Second-order bounds on the dipole moment μ_y of uracil

Uracil, C₄H₄N₂O₂, is the planar ring NH–C(O)–NH–C(O)–CH–CH, numbered 1 to 6 in that order, with O7 on C2 and O8 on C4. The ring atoms lie on a circle in the yz plane, with z pointing from its centre to N1 and numbers increasing from +z towards +y, and outside bonds are radial. It has N1–C2 = 1.39, C2–N3 = 1.39, N3–C4 = 1.40, C4–C5 = 1.47, C5–C6 = 1.36, C6–N1 = 1.37, C2–O7 = 1.22, C4–O8 = 1.22, N–H = 1.01 and C–H = 1.09 Å. Ĥ is the Coulomb Hamiltonian of 10 π electrons (48 more are frozen) in 8 orbitals: π₁² π₂² π₃² π₄² π₅² of Hartree–Fock (RHF) in cc-pVDZ, and the 3 virtual π combinations closest to the STO-3G space. Its rounded integrals define a finite-basis problem, not the continuum one. Energies are in Eh, with totals counted from E(RHF) = −412.495 Eh. The Fock levels are π₁ −0.660 (25% on C2), π₂ −0.562 (30% on O8), π₃ −0.518 (25% on O7), π₄ −0.424 (44% on N3), π₅ −0.358 (44% on C5), π₆ 0.184 (41% on C6), π₇ 0.247 (48% on C2) and π₈ 0.386 (28% on C4). Percentages are uncertified weights of orbitals on atoms and, below, of vectors in excitations i → a of the RHF determinant (only the largest are listed).

ψ is the lowest of 1176 ¹A′ states (in Cs), and A is the dipole moment μ_y, Σqy over all charges q, about the centre of nuclear charge (in D). Operators are projected on these states. Enclose ⟨A⟩ in ψ with a width quadratic in the error of the trial states φ: the normalized Møller–Plesset wavefunctions through a given order. A sharp floor under the second level may be used. Bounds are rounded outwards. Widths are taken from the printed bounds; other table entries, intermediate steps and diagnostics use unrounded values.

As exceptions, shares of the width and ratios quoted in the text come from the printed numbers. The bound s on the sine of φ's angle to ψ is rounded up.

The one-electron matrix of A has the rounded eigenvalues −9.33, −4.46, −4.4, 1.32, 1.36, 1.43, 7.23, 7.48, and the frozen electrons add 1.64. Filling the unrounded ones from either end with 5 pairs gives A₋ = −29.4 ≤ A ≤ A₊ = 39.3. The second ¹A′ level (78% π₅ → π₆), rounded down, is β = 0.251. A verified Cholesky factorization of Ĥ − β plus a rank-one term proves that only ψ lies below it (this step needs the whole matrix, and is not timed below). Let E and a be the means in φ, r = (Ĥ − E)φ, σ = ‖r‖ and f = (A − a)φ. By Temple and Eckart, the sine of φ's angle to ψ is at most s = σ/√(σ² + (β − E)²).

For x ⊥ φ, subtracting [Ĥ, |x⟩⟨φ| − |φ⟩⟨x|] from A leaves ⟨A⟩ unchanged since ψ is an eigenstate (the hypervirial theorem). In φ, the mean becomes a′ = a − 2⟨r, x⟩ and the spread ρ = ‖f − Kx‖, where K is Ĥ − E projected off φ. Splitting ψ along and across φ then puts ⟨A⟩ between a′ ∓ 2sρ + s²(A∓ − a′ ∓ 2σ‖x‖), and solving Kx ≈ f removes the term linear in s.

Order 4 has E = −0.0654 and σ = 0.01263, so s = 0.01263/√(0.01263² + 0.3164²) ≈ 0.0399. It has a = −2.925, ‖f‖ = 4.934 and ⟨r, f⟩ = −0.00571. On f, K has mean 0.43406 and root mean square 0.44346, so the best multiple is x = (0.43406/0.44346²) f = 2.21 f, with ρ = 4.934×√(1 − (0.43406/0.44346)²) ≈ 1.01. With x minimizing ρ among m vectors f, Kf, …:
m | ms | ρ | ‖x‖ | a′ | 2sρ | lower | upper
0 | – | 4.93 | 0 | −2.925 | 0.393 | −3.37 | −2.46
1 | 3 | 1.01 | 10.9 | −2.900 | 0.0806 | −3.03 | −2.75
2 | 7 | 0.435 | 11.5 | −2.897 | 0.0347 | −2.98 | −2.79
4 | 12 | 0.129 | 11.8 | −2.898 | 0.0103 | −2.96 | −2.82
8 | 18 | 0.0139 | 11.8 | −2.900 | 0.00111 | −2.95 | −2.83
16 | 26 | 0.000199 | 11.8 | −2.900 | 1.59×10⁻⁵ | −2.95 | −2.83

At m = 8 the bounds are −2.900 − 0.00111 − 0.00159×(26.50 + 0.30) and −2.900 + 0.00111 + 0.00159×(42.20 + 0.30). The two terms in ρ are then 1.9% of the width, against 86% at m = 0. The last x is 38% π₅ → π₇, 19% π₄ → π₇ and 13% π₃ → π₆, and its largest contributions to a′ − a are 0.0040 (π₄ → π₇), 0.0035 (π₅ → π₇) and 0.0030 (π₂ → π₆).

Diagonalization gives −2.89957, from which these errors are counted. Each row uses the first m within 15% of its best width, and the last column divides its width by 0.335, the distance from RHF's −3.235 to the uncertified true −2.900 (A₋ or A₊ marks a bound no better than that):
φ | dimension | σ | s | error of a | of the last a′ | width at m = 0 | m used | lower | upper | relative width
RHF | 1 | 0.249 | 0.704 | −0.34 | 0.022 | 50 | 1 | −23 | 24 | 140
order 1 | 136 | 0.0964 | 0.302 | −0.30 | 0.0095 | 13 | 2 | −6.0 | 1.7 | 23
order 2 | 901 | 0.0465 | 0.147 | −0.15 | 0.00099 | 4.5 | 4 | −3.6 | −1.9 | 5.1
order 3 | 1176 | 0.0240 | 0.0758 | −0.065 | −0.00026 | 2.0 | 4 | −3.08 | −2.62 | 1.4
order 4 | 1176 | 0.0126 | 0.0399 | −0.026 | −0.00019 | 0.91 | 8 | −2.95 | −2.83 | 0.36
order 6 | 1176 | 0.00338 | 0.0107 | −0.0025 | −1.9×10⁻⁵ | 0.23 | 8 | −2.9029 | −2.8945 | 0.025
order 8 | 1176 | 0.000834 | 0.00264 | 0.00010 | −9.1×10⁻⁷ | 0.053 | 16 | −2.89977 | −2.89928 | 0.0015

From order 1 to order 8, s falls 110-fold, the plain width 250-fold and the corrected one 16000-fold. The RHF value, −3.235193, is first excluded by order 3, and order 8 proves that correlation in this space raises ⟨A⟩ by 0.33542 to 0.33592 D. ⟨A⟩ is negative, as order 2 is the first to prove. Of the uncertified shift, 0.335, changes of occupation (chiefly π₃ −0.028, π₅ −0.052, π₆ +0.067, π₇ +0.045 and π₈ +0.035) supply 0.150. The other 0.185 is off-diagonal, A_pq times the density matrix, with its largest terms from π₃–π₅ (2×3.75×(−0.0140) ≈ −0.10), π₅–π₇ (2×2.20×0.0148 ≈ 0.065) and π₂–π₆ (2×1.08×0.0296 ≈ 0.064).